Rydberg blockade on a king's graph with vacancies (50 atoms), at detuning Δ = 0.5

50 atoms sit on a square grid of spacing 1 (dots are empty):
  1  2  3  .  4  .  5  6
  7  8  9  . 10 11 12 13
  .  . 14 15 16 17 18  .
 19 20 21 22 23  . 24 25
 26 27  .  . 28 29 30  .
 31 32  . 33 34 35 36 37
 38  . 39 40 41  . 42 43
 44 45 46  . 47 48 49 50
A radius of 1.6 blockades 122 pairs. No such pair may be doubly excited. In units of half the Rabi frequency, H = −Σ σˣᵢ − Δk on the allowed configurations, where k counts excited atoms and Δ = 0.5. Bound the lowest energy E₀.

Bounds, including those on Hψ/ψ, ⟨k⟩ and the cliques' levels, are rounded outwards (lower ones down, upper ones up). Widths come from the printed bounds.

Keeping the blockade only inside the cliques {1,7}, {2,3,8,9}, {4,10,11}, {5,6,12,13}, {14,15,21,22}, {16,17,23}, {18,24,25}, {19,20}, {26,27,31,32}, {28,29,34,35}, {30,36,37}, {33}, {38,44,45}, {39,40,46}, {41,47,48}, {42,43,49,50} enlarges the space, which can only lower the energy. Each clique is then a superatom whose drive grows as √size, with lowest level −(0.5 + √(0.25 + 4×4))/2 > −2.266, −(0.5 + √(0.25 + 4×3))/2 = −2, −(0.5 + √(0.25 + 4×2))/2 > −1.687 and −(0.5 + √(0.25 + 4×1))/2 > −1.281, so E₀ ≥ −6×2.266 − 7×2 − 2×1.687 − 1.281 = −32.251. Keeping it inside the larger parts {1…25} and {26…50}, with 16,353 and 12,580 states, certified diagonalization gives E₀ ≥ −14.097 − 13.470 = −27.567.

Off-diagonal elements are ≤ 0, so E₀ ≥ min Hψ/ψ for any ψ > 0 (Barta). The N(k) configurations with k excitations leave at most F(k) atoms free to be excited. Take ψ = 0.66ᵏ. Then Hψ/ψ (last column) is lowest for an excited set that leaves the most free:
k | N | F | −k/0.66 − 0.5k − 0.66F ≥
0 | 1 | 50 | −33
1 | 50 | 47 | −33.04
2 | 1103 | 44 | −33.08
3 | 14,184 | 41 | −33.11
4 | 118,387 | 38 | −33.15
5 | 676,133 | 35 | −33.18
6 | 2,716,107 | 32 | −33.22
7 | 7,775,931 | 29 | −33.25
8 | 15,922,068 | 26 | −33.29
9 | 23,232,109 | 23 | −33.32
10 | 23,913,006 | 20 | −33.36
11 | 17,069,957 | 17 | −33.39
12 | 8,231,266 | 14 | −33.43
13 | 2,574,630 | 11 | −33.46
14 | 489,126 | 7 | −32.84
15 | 50,112 | 4 | −32.87
16 | 2088 | 0 | −32.25
So this ψ gives E₀ ≥ −33.46. From above, ψ = 0.6ᵏ weights the rows by N×0.36ᵏ ≈ 1, 18, 143, 662, 1988, 4088, 5912, 6094, 4492, 2359, 874, 225, 39.0, 4.39, 0.300, 0.0111, 0.000166. The unrounded weights give ⟨k⟩ ≥ 6.606, so E₀ ≤ −(0.5 + 2/0.6)⟨k⟩ ≤ −25.32.

Now let ψ be any function of k. Barta gives E₀ ≥ −33.33 if every ratio r(k) = ψ(k+1)/ψ(k) has F(k)r(k) ≤ 33.33 − 0.5k − k/r(k−1). Rounding each down:
  r(0) = 33.33/50 → 0.6666
  r(1) = (33.33 − 0.5 − 1/0.6666)/47 → 0.6665
  r(2) = (33.33 − 1 − 2/0.6665)/44 → 0.6665
  r(3) = (33.33 − 1.5 − 3/0.6665)/41 → 0.6665
  then 0.6665, 0.6665, 0.6664, 0.6664, 0.6663, 0.6661, 0.6658, 0.6652, 0.6635, 0.6579, 0.7214, 1.2592
and finally 33.33 − 8 − 16/1.2592 ≈ 13 ≥ 0. This is a tridiagonal eigenproblem with squared off-diagonals (k+1)F(k) = 50, 94, 132, 164, 190, 210, 224, 232, 234, 230, 220, 204, 182, 154, 105, 64. Rayleigh's upper bound replaces F(k) by its mean (k+1)N(k+1)/N(k), giving 50, 88.2, 116, 134, 143, 145, 140, 131, 118, 103, 86.4, 69.4, 52.9, 37.2, 23.1, 10.7.

Barta's and Rayleigh's bounds, each optimized separately, with parameters counted after symmetry and widths relative to the 17.36 that driving provably gains below −8:
  ψ(k), from the two tridiagonal eigenvalues (16 parameters): [−33.33, −25.36], 46%
The larger parts do better from below, and narrow that to [−27.567, −25.36], 13%.

Elsewhere ψ(k) gives [−10.77, −9.79] at Δ = −4, [−28.87, −22.30] at Δ = 0, [−49.74, −38.72] at Δ = 2 and [−323.12, −320.53] at Δ = 20. For large Δ the ends approach −16Δ − 64/Δ and −16Δ − 10.7/Δ.